Casimir bounds for Ni₆Cu₂ as a pair of butterflies linked at the wing tips

Sites 1, 6 are Cu²⁺ (s = 1/2); sites 2, 3, 4, 5, 7, 8 are Ni²⁺ (s = 1). H = Σ J Sᵢ·Sⱼ over 12 bonds (model values, cm⁻¹):
J = 60 on 1–3, 1–4, 6–7, 6–8
J = 40 on 1–2, 5–6
J = 10 on 3–7, 4–8
J = 4 on 2–3, 2–4, 5–7, 5–8
Bound E₀, the lowest of its 2916 energies, by splitting H into solvable pieces.

Bounds are rounded outwards (lower ones down, upper ones up). Gaps, the slack and its shares come from the printed numbers.

If H is a sum of pieces, E₀ is at least the sum of their lowest eigenvalues. S(A) sums the spins on the sites A, so S(A)² = Σ s(s+1) + 2Σ Sᵢ·Sⱼ. Two such spins of sizes a and b, coupled to c (written a ⊗ b → c), have S(A)·S(B) = [c(c+1) − a(a+1) − b(b+1)]/2. Images are under the 4 symmetries generated by (3 4)(7 8) and (1 6)(2 5)(3 7)(4 8).

Minimizing each bond, E₀ ≥ −2×40×(1/2)×(1 + 1) − 4×60×(1/2)×(1 + 1) − 4×4×1×(1 + 1) − 2×10×1×(1 + 1) = −392. That would need S₂·S(1,3,4) = −1 − 2×2 = −5, below its minimum −3.5.

A star is a site with some of its neighbours. A linear program shares the couplings among stars:
  40 S₁·S(2,3,4) ≥ −40×(1/2)×(3 + 1) = −80; likewise S₆·S(5,7,8)
  4 S₃·S(1,2,7) ≥ −4×1×(5/2 + 1) = −14; likewise S₄·S(1,2,8), S₇·S(3,5,6) and S₈·S(4,5,6)
  15 S₁·S(3,4) ≥ −15×(1/2)×(2 + 1) = −22.5; likewise S₆·S(7,8)
  S₃·S(1,7) ≥ −1×(3/2 + 1) = −2.5; likewise S₄·S(1,8), S₇·S(3,6) and S₈·S(4,6)
Pairs in several pieces get their full J: 40 + 15 + 4 + 1 = 60 on 1–3; 2×4 + 2×1 = 10 on 3–7 (and pairs equivalent by symmetry). So E₀ ≥ −2×80 − 4×14 − 2×22.5 − 4×2.5 = −271. No weights do better: ⟨Sᵢ·Sⱼ⟩ = −0.5 on 1–2, 5–6; −0.75 on 1–3, 1–4, 6–7, 6–8; −1 on 2–3, 2–4, 5–7, 5–8; −1.75 on 3–7, 4–8 obeys all such inequalities at this energy. But it makes S(1,2,3)² = 4.75 + 2×(−0.5 − 0.75 − 1) = 0.25, below its minimum 0.75.

Adding triangles:
  32 S₁·S(2,3,4) ≥ −32×(1/2)×(3 + 1) = −64; likewise S₆·S(5,7,8)
  19 S₁·S(3,4) ≥ −19×(1/2)×(2 + 1) = −28.5; likewise S₆·S(7,8)
  2 S(1,2,3)² ≥ 2×(1/2)×(3/2) = 1.5; likewise S(1,2,4)², S(5,6,7)² and S(5,6,8)²
  5 S₃·S(1,7) ≥ −5×1×(3/2 + 1) = −12.5; likewise S₄·S(1,8), S₇·S(3,6) and S₈·S(4,6)
Pairs in several pieces get their full J: 32 + 2×4 = 40 on 1–2; 32 + 19 + 5 + 4 = 60 on 1–3; 2×5 = 10 on 3–7 (and pairs equivalent by symmetry). Subtract the squares' s(s+1) terms, 8×0.75 + 16×2 = 38. So E₀ ≥ −2×64 − 2×28.5 + 4×1.5 − 4×12.5 − 38 = −267. Bicliques such as S(1,2)·S(3,4) gain nothing.

S(A)², S(B)² and S(A)·S(B) commute, so mixed pieces are solvable too, bonded or not:
  40 S₁·S(2,3,4) + 2 S(2,3,4)² is least at 1/2 ⊗ 3 → 5/2: 40×(−2) + 2×12 = −56 [2 images]
  15 S₁·S(3,4) − 2 S(3,4)² is least at 1/2 ⊗ 2 → 3/2: 15×(−1.5) − 2×6 = −34.5 [2 images]
  2.5 S(1,3,7)² ≥ 2.5×(1/2)×(3/2) = 1.875; likewise S(1,4,8)², S(3,6,7)² and S(4,6,8)²
  −5 S₁·S₇ ≥ −5×(1/2)×1 = −2.5; likewise S₁·S₈, S₃·S₆ and S₄·S₆
Pairs in several pieces get their full J: 40 + 15 + 5 = 60 on 1–3; 5 − 5 = 0 on 1–7; 4 − 4 = 0 on 3–4; 2×5 = 10 on 3–7 (and pairs equivalent by symmetry). Subtract the squares' s(s+1) terms, 10×0.75 + 24×2 = 55.5. So E₀ ≥ −2×56 − 2×34.5 + 4×1.875 − 4×2.5 − 55.5 = −239.

Any state's mean energy bounds E₀ from above. A collinear state with 2, 3, 4, 6 down frustrates 2–3, 2–4, 5–7, 5–8 and gives −4×30 − 2×20 − 2×10 + 4×4 = −164. In a coupled state Sᵢ acts as gᵢS(A) (projection theorem), with g = 1 at first. Joining A to B adds the energy K times the product S(A)·S(B), where K = Σ J gᵢgⱼ over the bonds between them:
  Align S(2,3,4) to 3: g = 1/3, inner bonds 2×4×1 = 8.
  Align S(5,7,8) to 3: g = 1/3, inner bonds 2×4×1 = 8.
  S₁ with S(2,3,4), 1/2 ⊗ 3 → 5/2: product (8.75 − 0.75 − 12)/2 = −2, K = 40×(1/3) + 2×60×(1/3) = 160/3, energy −320/3; g scales by (0.75 − 2)/8.75 = −1/7 and 8/7.
  S(1,2,3,4) with S(5,7,8), 5/2 ⊗ 3 → 1/2: product (0.75 − 8.75 − 12)/2 = −10, K = 2×10×(1/3)×(8/21) = 160/63, energy −1600/63; g scales by (8.75 − 10)/0.75 = −5/3 and 8/3.
  S(1…5,7,8) with S₆, 1/2 ⊗ 1/2 → 0: product (0 − 0.75 − 0.75)/2 = −0.75, K = 40×(8/9) + 2×60×(8/9) = 1280/9, energy −320/3.
So E₀ ≤ 2×8 − 2×320/3 − 1600/63 = −14032/63, with S = 0.

method | certified E₀ | relative gap to −226.56
12 bonds | ≥ −392.00 | 73%
+ 32 stars | ≥ −271.00 | 20%
+ 4 triangles | ≥ −267.00 | 18%
+ 2 bicliques | ≥ −267.00 | 18%
12 pieces as above | ≥ −239.00 | 5.5%
SDP, ⟨O†O⟩ ≥ 0 for O linear in the spins (11 moments, <0.1 s) | ≥ −399.92 | 77%
SDP, O quadratic (117 moments, <0.1 s) | ≥ −227.42 | 0.38%
collinear | ≤ −164.00 | 28%
coupled | ≤ −222.73 | 1.7%
diagonalization (blocks ≤ 145, <0.1 s) | −226.57 to −226.56 | 0

Uncertified ⟨Sᵢ·Sⱼ⟩, averaged over images, in the ground state (coupled state in brackets): −0.566 (−0.667) on 1–2, −0.696 (−0.667) on 1–3, 0.934 (1.000) on 2–3, −1.459 (−1.270) on 3–7. The last split's slack, −226.56 + 239 = 12.44, divides among its pieces by how far their means in that state (from unrounded correlations) exceed their minima:
piece | mean | minimum | share with images
2.5 S(1,3,7)² | 3.42 | 1.875 | 50%
15 S₁·S(3,4) − 2 S(3,4)² | −32.7 | −34.5 | 29%
40 S₁·S(2,3,4) + 2 S(2,3,4)² | −55.04 | −56 | 15%
−5 S₁·S₇ | −2.32 | −2.5 | 6%

Diagonalization finds S = 0 for the ground state. It puts other total spins, led by 1, above −225.26, so at least 1.3 cm⁻¹ higher.